First hole band in a continuum model of twisted bilayer MoTe₂ at 2.5°

Take a moiré period of 8.1 nm and a mass of 0.6 mₑ, rounded so that a wave p = (h, j), in reciprocal vectors 60° apart, costs 51|p|² = 51(h² + hj + j²) meV. Summing over g = (1, 0), (−1, 1), (0, −1), and with illustrative couplings, one valley's holes see −10 Σ cos(g·r + 50°) in layer 1 and −10 Σ cos(g·r − 50°) in layer 2. Tunnelling out of layer 2 multiplies by −24 Σ exp(iq·r), over q = (−1/3, −1/3), (2/3, −1/3), (−1/3, 2/3). Bloch vector k has p = k + G + K in layer 1 and k + G − K in layer 2, with K = (1/3, 1/3). G is any reciprocal vector. With bands E₁(k) ≤ E₂(k) ≤ …, bound the first one's width W and the gap Δ = min E₂ − max E₁, and test whether the band is topological.

Bounds not marked as approximate are rounded outwards (lower ones down, upper ones up), scaled squared distances up and margins down. Percentages and bounds on W and Δ come from the printed numbers.

The potential is at least −19.3 and the tunnelling at most 72 in norm, so H ≥ 51|p|² − 91.3. Using that on the waves beyond a cutoff, in the Schur complement, gives a lower matrix to set against Ritz's. At Γ and ±K, combine each wave with its turns by 120°, which takes (1, 0) to (−1, 1), and by 240°, weighted by 1, ωᵐ and ω²ᵐ, with ω = exp(2πi/3). H conserves this rotation index m, and the waves with |p|² ≤ 1/3 give these small matrices:

k | m | layer: diagonal entry | size of coupling | lowest level ≤ | with more waves
Γ | 0 | 1: 17 − 10 cos 50° ≈ 10.572; 2: 17 − 10 cos 50° ≈ 10.572 | 48 | −37.42 | [−47.32, −47.31]
Γ | 1 | 1: 17 − 10 cos 170° ≈ 26.85; 2: 17 − 10 cos 170° ≈ 26.85 | 24 | 2.85 | [−14.28, −14.27]
Γ | 2 | 1: 17 − 10 cos 290° ≈ 13.58; 2: 17 − 10 cos 290° ≈ 13.58 | 24 | −10.42 | [−17.94, −17.93]
K | 0 | 1: 17 − 10 cos 50° ≈ 10.57; 2: 0 | 24√3 | −36.61 | [−49.41, −49.40]
K | 1 | 1: 17 − 10 cos 290° ≈ 13.58 | – | 13.58 | [−10.66, −10.65]
K | 2 | 1: 17 − 10 cos 170° ≈ 26.85 | – | 26.85 | [−8.14, −8.13]

Inversion with the layers swapped gives −K the levels of K, with the same m. In the whole zone |k| ≤ 1/√3, and one lower matrix serves for all levels below −9 if the omitted waves lie higher:

waves | omitted waves at least | upper − lower for E₁ and E₂ at the corners
24 | 51(√(13/3) − 1/√3)² − 91.3 ≈ 24 | up to about 7.4
42 | 51(√(19/3) − 1/√3)² − 91.3 ≈ 100 | up to about 0.15
72 | 51(√(31/3) − 1/√3)² − 91.3 ≈ 263 | up to about 0.00059

The symmetry k → −k, the rotations and a mirror with complex conjugation leave 1/12 of the zone, a triangle with corners Γ = (0, 0), M = (1/2, 0) and K = (1/3, 1/3). Cut it into cells, and let μ ≤ E₁ be the lower matrix's least eigenvalue. For any point c, μ − 51|k − c|² is concave in k, so its least value at the corners bounds the whole cell. With rounded entries, four triangles give E₁ ≥ −50.43:

corners | μ there | c | 51 × squared distance to c | least difference
Γ, (1/4, 0), (1/6, 1/6) | −47.32, −48.32, −48.55 | (0.11, 0.1) | 1.69, 0.80, 0.59 | −49.14
(1/6, 1/6), (1/3, 1/12), K | −48.55, −48.98, −49.41 | (0.28, 0.25) | 1.50, 1.11, 0.73 | −50.14
(1/4, 0), M, (1/6, 1/6) | −48.32, −49.19, −48.55 | (0.36, 0.07) | 1.26, 0.75, 1.43 | −49.98
(1/3, 1/12), M, K | −48.98, −49.19, −49.41 | (0.41, 0.18) | 1.16, 1.24, 0.90 | −50.43

From above, freeze each cell's lowest state at its centre. Its energy is convex in k, so the corners prove E₁ ≤ −46.22:

corners | frozen state's energy there
Γ, (1/4, 0), (1/12, 1/12) | −46.22, −47.34, −47.55
(1/12, 1/12), (1/4, 0), (1/6, 1/6) | −47.31, −47.87, −48.15
(1/6, 1/6), M, K | −47.39, −47.76, −48.16
(1/4, 0), M, (1/6, 1/6) | −47.87, −47.98, −47.64

E₂ is bounded from below like E₁, after adding to the lower matrix a large multiple of the projector on the centre's lowest state, which has rank one. Conversely, E₁ ≤ −49.4039 at K, E₁ ≥ −47.3167 at Γ and E₂ ≤ −17.9347 at Γ, so Δ ≤ 29.3820 and W ≥ 2.0872. The slack is the distance to that, as a share of it. Now bisect the worst cell repeatedly, each half keeping its parent's bound if that is better. Here the corner values and distances aren't rounded.

triangles, at most | min E₁ ≥ | max E₁ ≤ | min E₂ ≥ | W ≤ | slack | time
4 | −50.37 | −46.22 | −18.56 | 4.15 | 99% | 0.2 s
16 | −49.454 | −47.315 | −17.935 | 2.139 | 2.5% | 0.7 s
64 | −49.4041 | −47.3154 | −17.9350 | 2.0887 | 0.072% | 1.5 s

So 2.0872 ≤ W ≤ 2.0887 and 29.3804 ≤ Δ ≤ 29.3820 meV. The band is isolated, with Δ/W ≥ 14, and has m = 0, 0 and 0 at Γ, K and −K. Up to sign, their sum is the Chern number modulo 3, so that is a multiple of 3, perhaps zero.

As the bias (half of which is added to layer 1, and half taken from the last layer) varies from its 0 meV, these are the lowest state's m and the least margin by which it lies below the next:

bias | Γ | K | −K
0 | 0, by 29 | 0, by 38 | 0, by 38
5 | 0, by 29 | 0, by 39 | 0, by 37
15 | 0, by 28 | 0, by 41 | 0, by 35
40 | 0, by 26 | 0, by 45 | 0, by 30
80 | 0, by 21 | 0, by 46 | 0, by 23